24 spin-polarized electrons on Haldane's sphere at 2l = 45 with V₁ and V₃ repulsion

N = 24 spin-polarized electrons share the 46 orbitals of one Landau level on a sphere, a finite shell with l = 45/2. That is the value 2l = 2 N − 3 of the Moore–Read ν = 1/2 state. With n_m the number of pairs of angular momentum 2l − m (m odd), and Haldane's pseudopotentials V_m as coefficients,
H = n₁ + n₃.
Bound the ground-state energy E.

Bounds are rounded outwards (lower ones down, upper ones up), and the certificate's constant down. Gaps come from the printed numbers.

The 23 numbers n_m ≥ 0 sum to 276. Spread evenly over the pair states they give 46.40, the mean energy of all 7.9×10¹² states. The occupations 1110000000001111111111111000000000001111111100 of the L_z orbitals give E ≤ 37.41. An unrestricted determinant (0.6 s) gives E ≤ 36.99. Gaps to the best upper bound are given as shares of the 9.41 gained below that mean.

Minimizing ⟨H⟩ over mean n_m, under conditions that every state obeys, bounds E from below. The rank-k density multipole has the square G_k = 24 + 2 Σ R_k(m) n_m ≥ 0, where the 6j symbol in R_k(m) = 46(−1)^m{45/2 45/2 45−m; 45/2 45/2 k} makes it a polynomial in x = (45 − m)(46 − m)/1057.5 − 1: R₁ = x, R₂ = (2115 x² + 2 x − 705)/1408. The 22 holes form h_m = n_m − (1/23) w_m ≥ 0 pairs in a channel of w_m states, so n₁ ≥ 89/23, n₃ ≥ 85/23, n₅ ≥ 81/23 and so on.
The G_k with k ≤ 3 leave the bound at the trivial 0.
With G₁, …, G₄ alone, the minimum 8.59 has n₁ ≈ 8.60, n₅ ≈ 103.77, n₁₉ ≈ 108.76, n₂₁ ≈ 26.04 and n₄₅ ≈ 28.83, where R₄ ≈ 0.072, −0.368, 0.011, −0.171, 1.000 and G₁ = G₂ = G₃ = G₄ = 0. Dually, with rounded multipliers, every V_m ≥ 0.1045 + 0.3896 R₁ + 0.5538 R₂ + 0.5065 R₃ + 0.2378 R₄, and Σ R_k n_m ≥ −12, so E ≥ 276·0.1045 − 12·1.6877 ≥ 8.58.
With G₁, …, G₅ alone, the minimum 14.96 has n₁ ≈ 14.96, n₅ ≈ 84.98, n₁₅ ≈ 62.03, n₁₇ ≈ 49.21, n₃₁ ≈ 45.12 and n₃₃ ≈ 19.71, where R₅ ≈ −0.173, −0.047, −0.206, −0.331, 0.401, 0.282 and G₁ = G₂ = G₃ = G₄ = G₅ = 0. Dually, again with rounded multipliers, every V_m ≥ 0.1351 + 0.3919 R₁ + 0.5302 R₂ + 0.5005 R₃ + 0.3187 R₄ + 0.1218 R₅, so E ≥ 276·0.1351 − 12·1.8631 ≥ 14.93.
With G₁, …, G₆ alone, the minimum 15.42 has n₁ ≈ 15.42, n₅ ≈ 83.19, n₁₅ ≈ 91.30, n₁₇ ≈ 11.70, n₂₇ ≈ 1.98, n₂₉ ≈ 62.98 and n₄₅ ≈ 9.43, where R₆ ≈ −0.347, 0.259, −0.231, −0.025, −0.042, −0.256, 1.000 and G₁ = G₂ = G₃ = G₄ = G₅ = G₆ = 0.
With G₁, …, G₁₀ alone, the minimum 16.26 has n₁ ≈ 16.27, n₅ ≈ 78.54, n₁₁ ≈ 13.05, n₁₃ ≈ 41.63, n₁₉ ≈ 62.32, n₂₁ ≈ 9.93, n₃₁ ≈ 15.28, n₃₃ ≈ 36.91 and n₄₅ ≈ 2.07, where R₁₀ ≈ −0.348, −0.282, −0.010, −0.249, 0.245, 0.033, 0.309, 0.107, 1.000 and G₁ = G₂ = G₃ = G₄ = G₅ = G₈ = G₉ = G₁₀ = 0.
Each row gives the bound, and the multipole that its minimum violates most, both from unrounded n_m.
conditions | E ≥ | gap | worst multipole | time
G_k, k ≤ 3 | 0.00 | 393% | G₄ = −163 | 2 ms
G_k, k ≤ 4 | 8.59 | 302% | G₅ = −131 | 2 ms
G_k, k ≤ 5 | 14.96 | 234% | G₉ = −77 | 3 ms
G_k, k ≤ 6 | 15.42 | 229% | G₉ = −119 | 4 ms
G_k, k ≤ 8 | 15.42 | 229% | G₉ = −119 | 5 ms
G_k, k ≤ 10 | 16.26 | 220% | G₁₁ = −85 | 6 ms
G_k, k ≤ 12 | 18.92 | 192% | G₁₉ = −52 | 10 ms
G_k, k ≤ 16 | 19.01 | 191% | G₁₉ = −60 | 20 ms
G_k, k ≤ 20 | 19.85 | 182% | G₂₁ = −20 | 20 ms
G_k, k ≤ 28 | 20.24 | 178% | all ≥ 0 | 0.2 s
all G_k, holes | 21.82 | 161% | all ≥ 0 | 0.3 s

A rounded certificate for the full linear program subtracts
0.2366 G₁ + 0.2899 G₂ + 0.2426 G₃ + 0.1389 G₄ + 0.045 G₅ + 0.0278 G₈ + 0.0566 G₉ + 0.0634 G₁₀ + 0.0435 G₁₁ + 0.0137 G₁₂ + 0.0055 G₁₇ + 0.021 G₁₈ + 0.0306 G₁₉ + 0.0252 G₂₀ + 0.0129 G₂₁ + 0.0023 G₂₂ + 0.0004 G₃₆ + 0.4983 h₃ + 0.0238 h₁₃ + 0.0031 h₃₁ + 0.0037 h₃₃ + 0.0011 h₃₉
from H, leaving the constant −28.22425 and pair energies ≥ 0.18117. So E ≥ 276·0.18117 − 28.22425 ≥ 21.77. The best trial state's excess of 15.22 over that sits, by unrounded values, in h₃ (45%), G₅ (8%), G₃ (7%), G₄ (6%), G₁₀ (5%) and G₂ (5%), with the other 24% in smaller terms. The unrounded certificate, which isn't printed, proves the stronger 21.82.

For cubic O, O†O + OO† has no three-body part, so it constrains the n_m too. Its positivity for O = a†a†a† (T1: 63 blocks up to 8×8, 0.2 s) gives 27.68 (gap 99%). Adding O = a†a†a (T2: 67 blocks up to 23×23, 0.6 s) gives 31.16 (gap 62%). In all, 31.16 ≤ E ≤ 36.99, with the lower bound from the run with T2, whose own certificate isn't printed.

The mean n_m for m ≤ 19 at each optimum, and the structure factor from all the unrounded n_m (uncertified):
m | x | spread evenly | linear program | + T1, T2 | best trial
1 | 0.87 | 23.73 | 18.13 | 18.82 | 19.61
3 | 0.71 | 22.67 | 3.70 | 12.35 | 17.38
5 | 0.55 | 21.60 | 52.24 | 35.31 | 23.65
7 | 0.40 | 20.53 | 17.48 | 20.96 | 24.71
9 | 0.26 | 19.47 | 22.82 | 22.64 | 22.65
11 | 0.13 | 18.40 | 15.03 | 16.98 | 19.31
13 | −0.001 | 17.33 | 2.83 | 11.31 | 16.27
15 | −0.12 | 16.27 | 13.16 | 14.09 | 14.24
17 | −0.23 | 15.20 | 15.59 | 17.52 | 13.55
19 | −0.34 | 14.13 | 25.56 | 15.39 | 13.47
G_k/24 for k = 1, …, 12, linear program: 0, 0, 0, 0, 0, 3.02, 1.05, 0, 0, 0, 0, 0.
+ T1, T2: 0.02, 0.06, 0.12, 0.22, 0.57, 1.76, 0.64, 0.41, 0.26, 0.25, 0.37, 0.51.
Best trial: 0.04, 0.11, 0.19, 0.27, 1.14, 0.89, 0.43, 0.45, 0.48, 0.51, 0.57, 0.62.

Adding ⟨H⟩ ≤ 36.99 and extremizing each quantity proves that every ground state has 14.56 ≤ ⟨n₁⟩ ≤ 24.43, 10.57 ≤ ⟨n₃⟩ ≤ 22.43, 0.82 ≤ ⟨G₅⟩ ≤ 53.09 and G₁ ≤ 21.6. As L(L + 1) = 528.75 G₁, its angular momentum is L ≤ 106, out of a possible 264.